A stack of four layers of electrons and holes

Fermions with the Coulomb interaction fill parallel planes, each with density 1/(πr_s²) and a neutralizing background in that plane, with no tunnelling. In Hartree units, we bound the ground-state energy per particle, ε, for d = 5, 15 and 20.

Layer | Height z | Charge | r_s | Flavours | Principal masses
1 | 0 | −1 | 15 | 2 | 1, 4
2 | d | −1 | 15 | 2 | 0.5
3 | 2d | 1 | 6 | 1 | 1, 4
4 | 3d | 1 | 8 | 2 | 0.5

Bounds on ε are rounded outwards (lower ones down, upper ones up). Gaps and the trial's gain come from the printed numbers.

A layer with ν flavours has kinetic energy at least t = 1/(ν m r_s²), and its Fermi sea has the exchange energy −8/(3π√ν r_s), with m the masses' geometric mean and exchange reduced by the ellipse. From above, each layer is independently a sea, a polarized sea or a crystal (a polarized determinant of Gaussians on a triangular lattice). Let x be its share of the particles.

Layer | Share x | t | Exchange | Best state | Kinetic | Potential
1 | 64/753 | 0.00111 | −0.0388 | crystal | 0.00657 | −0.0675
2 | 64/753 | 0.00444 | −0.0400 | crystal | 0.0128 | −0.0629
3 | 400/753 | 0.01389 | −0.137 | crystal | 0.0301 | −0.1624
4 | 225/753 | 0.01562 | −0.0750 | crystal | 0.0394 | −0.1146
So Σxt = 0.01252 and ε ≤ −0.102.

From below (Onsager, Lieb–Narnhofer), smear each charge of layer i, and its background, over a ball of radius Rᵢ, and let zᵢⱼ be the layers' distances. By Newton's theorem that can only lower repulsion, and leaves attraction alone if Rᵢ + Rⱼ ≤ zᵢⱼ. The smeared energy is positive, once the self-energies 3x/(5R) are added. A sheet's potential is −2πn|z|, so unsmearing the backgrounds costs xᵢ⟨|zᵢⱼ + h − h′| − zᵢⱼ⟩/r_s,j² for each ordered pair of layers, h and h′ being heights in their balls. Within a layer that's 18xR/(35r_s²). For hollow shells 3/5 and 18/35 become 1/2 and 2/3.

d = 5 | 1 | 2 | 3 | 4
R | 6.64 | 1.64 | 3.36 | 6.68
R/r_s | 0.44 | 0.11 | 0.56 | 0.84
self-energy | 0.00768 | 0.03110 | 0.09486 | 0.02684
own background | 0.00129 | 0.00032 | 0.02550 | 0.01604
Opposite charges about touch for 1–3 (6.64 + 3.36 ≤ 10) and 2–3 (1.64 + 3.36 ≤ 5). The overlap 3–4 (3.36 + 6.68 > 5) costs 0.00262 and 1–2 (6.64 + 1.64 > 5) costs 0.00006. So ε ≥ 0.01252 − 0.16048 − 0.04315 − 0.00268, which certifies −0.194.

d = 15 | 1 | 2 | 3 | 4
R | 15.2 | 8.7 | 6.3 | 8.6
R/r_s | 1.0 | 0.58 | 1.1 | 1.1
self-energy | 0.00336 | 0.00586 | 0.05059 | 0.02085
own background | 0.00295 | 0.00169 | 0.04781 | 0.02065
Opposite charges about touch for 2–3 (8.7 + 6.3 ≤ 15). The overlap 1–2 (15.2 + 8.7 > 15) costs 0.00007. So ε ≥ 0.01252 − 0.08066 − 0.07310 − 0.00007, which certifies −0.142.

d = 20 | 1 | 2 | 3 | 4
R | 15.7 | 13.5 | 6.5 | 8.6
R/r_s | 1.0 | 0.90 | 1.1 | 1.1
self-energy | 0.00325 | 0.00378 | 0.04903 | 0.02085
own background | 0.00305 | 0.00262 | 0.04933 | 0.02065
Opposite charges about touch for 2–3 (13.5 + 6.5 ≤ 20). The overlap 1–2 (15.7 + 13.5 > 20) costs 0.00003. So ε ≥ 0.01252 − 0.07691 − 0.07565 − 0.00003, which certifies −0.141.

ε ≥ | d = 5 | d = 15 | d = 20
equal shells | −0.222 (R = 2.5) | −0.152 (R = 6.1) | −0.152 (R = 6.1)
unequal shells | −0.183 | −0.147 | −0.146
unequal balls | −0.194 | −0.142 | −0.141
best gap/0.115, the trial's gain over Σxt | 70% | 35% | 34%